The anatomy of a DQG certificate for phosphorus trichloride (PCl₃), (6e, 6o)

The model geometry is C3v, with these bond lengths in Å: each P–Cl 2.06. Angle: Cl1–P–Cl2 101°. H is the Coulomb Hamiltonian of 6 electrons in the 6 natural orbitals of a ¹A′ CASSCF/def2-SVP solution, with 30 inner orbitals (19 a′, 11 a″) kept full. This finite model is defined by its integrals in double precision, and its lower bounds say nothing about the continuum.

Orbitals (Cs labels; main atomic weights; outer means beyond the valence shells):
1 (a″): σ(P–Cl2, P–Cl3); Cl2/Cl3 3p 56%, P 3p 28%
2 (a′): σ(P–Cl1); Cl1 3p 64%, P 3p 19%
3 (a′): on P; P 3p 46%, P 3s 43%
4 (a′): σ*(P–Cl1); P 3p 57%, Cl1 3p 24%
5 (a″): σ*(P–Cl2, P–Cl3); P 3p 57%, Cl2/Cl3 3p 19%, non-valence 18%
6 (a′): partly outer

The determinant Φ with occupations |222000⟩ lies at −1718.7416 hartree. E is H's lowest singlet eigenvalue, in millihartree (mEh) from there, and −E will be called the correlation energy. Which spin and symmetry blocks of the D, Q and G conditions carry the lower bound, and which squares hold its slack?

Energy bounds are rounded outwards (lower ones down, upper ones up). The gaps and percentages that follow come from the printed numbers, except the channels' shares in Φ and Ψ, which are rounded to add up to 100%.

⟨H⟩ is linear in the one- and two-electron density matrices (the moments), so its minimum under conditions that every state obeys is a lower bound, here certified in interval arithmetic. The minimizing moments are called the optimum. With annihilators a, occupations n = a†a and their total N, ⟨B†B⟩ ≥ 0 for any linear combination B of monomials aa (D), a†a† (Q) or a†a (G). For aaa (T1) or a†aa (T2), the three-electron terms cancel in ⟨B†B + BB†⟩ ≥ 0. T2′ is ⟨B†B + CC†⟩ ≥ 0, where C is of type a†aa and B adds single annihilators to it. The moments are spin-invariant, and obey the sum rules ⟨X(N − 6)⟩ = ⟨XS_z⟩ = 0 for X = 1 or a†a. So the 6 electrons form 6 singlet and 9 triplet pairs, as do the 6 holes. The singlet operators are P(p,q) = (a_p↑a_q↓ + a_q↑a_p↓)/√2, P(p,p) = a_p↑a_p↓ and C(p,q) = (a†_p↑a_q↑ + a†_p↓a_q↓)/√2, and the triplets are represented by R(p,q) = a_p↑a_q↑ and M(p,q) = a†_p↑a_q↓. Each condition thus splits into a singlet and a triplet channel, which are matrices with a row for each operator.

Full CI (95 ¹A′ functions) gives a state Ψ with the leading weights |222000⟩ 0.961, |220020⟩ 0.012, |220200⟩ 0.0085, |202200⟩ 0.0042, |202101⟩ 0.0029, |220101⟩ 0.0025 and occupations 1.996, 1.978, 1.948, 0.035, 0.029, 0.014. Ψ proves E ≤ −40.3707 and is numerically exact, so a lower bound's gap to that is its own slack. DQG gives E ≥ −43.71 in 0.08 s, a gap of 3.3393 mEh, or 8.3% of the correlation energy.

The multipliers found write H − L = Σ w B†B, with L the bound and w ≥ 0 in mEh, up to the sum rules and the spin average. So in Φ the squares add up to −L = 43.71 mEh. These are the largest, with the leading terms of each normalized B (all such details are uncertified).
block | terms of B that annihilate Φ | its other terms | w | ⟨B†B⟩ in Φ | product
Q singlet A′ | 0.87 P†(3,3) − 0.39 P†(2,3) + 0.16 P†(2,2) + … | 0.11 P†(5,5) + 0.09 P†(4,4) + 0.05 P†(6,6) − 0.04 P†(4,6) | 432 | 0.025 | 10.8
G singlet A′ | 0.62 C(2,4) − 0.37 C(4,6) + 0.33 C(2,6) + … | −0.22 C(2,2) + 0.20 C(3,3) + 0.08 C(4,2) + 0.05 C(5,1) + 0.04 C(6,2) + … | 712 | 0.011 | 7.83
D singlet A′ | 0.77 P(5,5) + 0.38 P(6,6) + 0.32 P(4,4) + … | 0.14 P(3,3) + 0.04 P(2,2) + 0.03 P(1,1) − 0.03 P(2,3) | 301 | 0.023 | 6.92
G singlet A′ | 0.52 C(2,6) + 0.47 C(4,6) + 0.33 C(2,4) + … | 0.34 C(2,2) − 0.19 C(3,3) − 0.15 C(1,1) + … | 447 | 0.0071 | 3.17
That is 66% of the sum.

In Ψ they add up to the gap, and the bound would be exact if every B annihilated Ψ. These are the largest there.
block | terms of B that annihilate Φ | its other terms | w | ⟨B†B⟩ in Ψ | product
G triplet A′ | 0.71 M(3,3) − 0.46 M(2,3) − 0.27 M(5,5) + … | 0.02 M(5,1) + 0.01 M(4,2) + 0.01 M(6,3) + … | 417 | 0.00097 | 0.404
Q singlet A′ | 0.87 P†(3,3) − 0.39 P†(2,3) + 0.16 P†(2,2) + … | 0.11 P†(5,5) + 0.09 P†(4,4) + 0.05 P†(6,6) − 0.04 P†(4,6) | 432 | 0.00071 | 0.307
G singlet A′ | 0.52 C(2,6) + 0.47 C(4,6) + 0.33 C(2,4) + … | 0.34 C(2,2) − 0.19 C(3,3) − 0.15 C(1,1) + … | 447 | 0.00062 | 0.277
G singlet A′ | 0.62 C(2,4) − 0.37 C(4,6) + 0.33 C(2,6) + … | −0.22 C(2,2) + 0.20 C(3,3) + 0.08 C(4,2) + 0.05 C(5,1) + 0.04 C(6,2) + … | 712 | 0.00038 | 0.271
That is 38% of the sum.

Each channel's share of those two sums, over all its squares before rounding, and the bound without it:
channel | rows | in Φ | in Ψ | E ≥ without it | factor on the gap
D singlet | 21 | 20% | 14% | −46.18 | ×1.74
D triplet | 15 | < 1% | 2% | −43.88 | ×1.05
Q singlet | 21 | 31% | 13% | −45.69 | ×1.59
Q triplet | 15 | < 1% | 4% | −43.86 | ×1.04
G singlet | 36 | 36% | 36% | −78.3 | ×11.4
G triplet | 36 | 13% | 31% | −46.77 | ×1.92

Without the G singlet, the optimum violates G, for example on orbitals 1 [σ(P–Cl2, P–Cl3)], 2 [σ(P–Cl1)], 3 [on P], 4 [σ*(P–Cl1)], 5 [σ*(P–Cl2, P–Cl3)] and 6 [partly outer]. Take B₁ = a†₅↓a₁↓, B₂ = a†₂↑a₄↑ and B₃ = a†₃↑a₆↑.
rounded mean of | Ψ | optimum
B₁†B₁ = n₁↓(1−n₅↓) = n₁↓ − n₁↓n₅↓ | 0.985 | 0.970
B₂†B₂ = (1−n₂↑)n₄↑ = n₄↑ − n₂↑n₄↑ | 0.007 | 0.019
B₃†B₃ = (1−n₃↑)n₆↑ = n₆↑ − n₃↑n₆↑ | 0.004 | 0.017
B₁†B₂ = a†₁↓a₅↓a†₂↑a₄↑ = −a†₁↓a†₂↑a₅↓a₄↑ | −0.018 | −0.135
B₁†B₃ = a†₁↓a₅↓a†₃↑a₆↑ = a†₁↓a†₃↑a₆↑a₅↓ | −0.017 | −0.128
B₂†B₃ = a†₄↑a₂↑a†₃↑a₆↑ = −a†₃↑a†₄↑a₆↑a₂↑ | 0.002 | −0.001
For B = B₁ + 3B₂ + 3B₃, the last column gives ⟨B†B⟩ = 0.970 + 9×0.019 + 9×0.017 − 6×0.135 − 6×0.128 − 18×0.001 = −0.302, against 0.910 in Ψ.

Without the G triplet, the optimum violates G, for example on orbital 5 [σ*(P–Cl2, P–Cl3)]. For B = a†₅↑a₅↓, B†B = (1−n₅↑)n₅↓ = n₅↓ − n₅↑n₅↓ has the mean 0.0011 in Ψ, but −0.0018 in that optimum.

Without the D singlet, the optimum violates D, for example on orbitals 3 [on P], 4 [σ*(P–Cl1)] and 5 [σ*(P–Cl2, P–Cl3)]. Take B₁ = a₃↓a₃↑, B₂ = a₄↓a₄↑ and B₃ = a₅↓a₅↑.
rounded mean of | Ψ | optimum
B₁†B₁ = n₃↑n₃↓ | 0.972 | 0.969
B₂†B₂ = n₄↑n₄↓ | 0.013 | 0.014
B₃†B₃ = n₅↑n₅↓ | 0.014 | 0.007
B₁†B₂ = a†₃↑a†₃↓a₄↓a₄↑ | −0.091 | −0.105
B₁†B₃ = a†₃↑a†₃↓a₅↓a₅↑ | −0.107 | −0.112
B₂†B₃ = a†₄↑a†₄↓a₅↓a₅↑ | 0.010 | −0.008
For B = B₁ + 3B₂ + 4B₃, the last column gives ⟨B†B⟩ = 0.969 + 9×0.014 + 16×0.007 − 6×0.105 − 8×0.112 − 24×0.008 = −0.511, against 0.151 in Ψ.

Without the Q singlet, the optimum violates Q, for example on orbitals 1 [σ(P–Cl2, P–Cl3)] and 5 [σ*(P–Cl2, P–Cl3)]. Take B₁ = a†₅↑a†₅↓ and B₂ = a†₁↑a†₁↓.
rounded mean of | Ψ | optimum
B₁†B₁ = (1−n₅↑)(1−n₅↓) = 1 − n₅↑ − n₅↓ + n₅↑n₅↓ | 0.9842 | 0.9841
B₂†B₂ = (1−n₁↑)(1−n₁↓) = 1 − n₁↑ − n₁↓ + n₁↑n₁↓ | 0.0011 | −0.0008
B₁†B₂ = a₅↓a₅↑a†₁↑a†₁↓ = a†₁↑a†₁↓a₅↓a₅↑ | −0.0314 | −0.0487
The last column's −0.0008 for B₂ is already impossible, and the cross term makes it worse. For B = B₁ + 12B₂, ⟨B†B⟩ = 0.9841 − 144×0.0008 − 24×0.0487 = −0.2999, against 0.3890 in Ψ.

Without the D triplet, the optimum violates D, for example on orbitals 2 [σ(P–Cl1)], 3 [on P], 4 [σ*(P–Cl1)] and 6 [partly outer]. Take B₁ = a₄↑a₂↑, B₂ = a₄↑a₃↑ and B₃ = a₆↑a₂↑.
rounded mean of | Ψ | optimum
B₁†B₁ = n₂↑n₄↑ | 0.01004 | 0.01074
B₂†B₂ = n₃↑n₄↑ | 0.00699 | 0.00565
B₃†B₃ = n₂↑n₆↑ | 0.00356 | 0.00292
B₁†B₂ = n₄↑a†₂↑a₃↑ | −0.00147 | −0.00263
B₁†B₃ = n₂↑a†₄↑a₆↑ | −0.00420 | −0.00466
B₂†B₃ = a†₃↑a†₄↑a₆↑a₂↑ | −0.00246 | −0.00174
For B = B₁ + B₂ + 2B₃, the last column gives ⟨B†B⟩ = 0.01074 + 0.00565 + 4×0.00292 − 2×0.00263 − 4×0.00466 − 4×0.00174 = −0.00279, against 0.00169 in Ψ.

Dropping a single symmetry block of G gives these lower bounds, and factors on the gap.
symmetry | rows | singlet | triplet
A′ | 20 | −77.4 (×11.1) | −46.33 (×1.78)
A″ | 16 | −44.16 (×1.13) | −44.00 (×1.09)

Adding three-index channels to DQG, one at a time:
added | rows | E ≥ | gap closed | seconds
T1 doublet | 70 | −41.009 | 81% | 0.1
T1 quartet | 20 | −43.08 | 19% | 0.1
T2′ doublet | 222 | −40.4023 | 99.1% | 0.6
T2′ quartet | 90 | −40.898 | 84% | 0.2
all four | 402 | −40.4023 | 99.1% | 0.7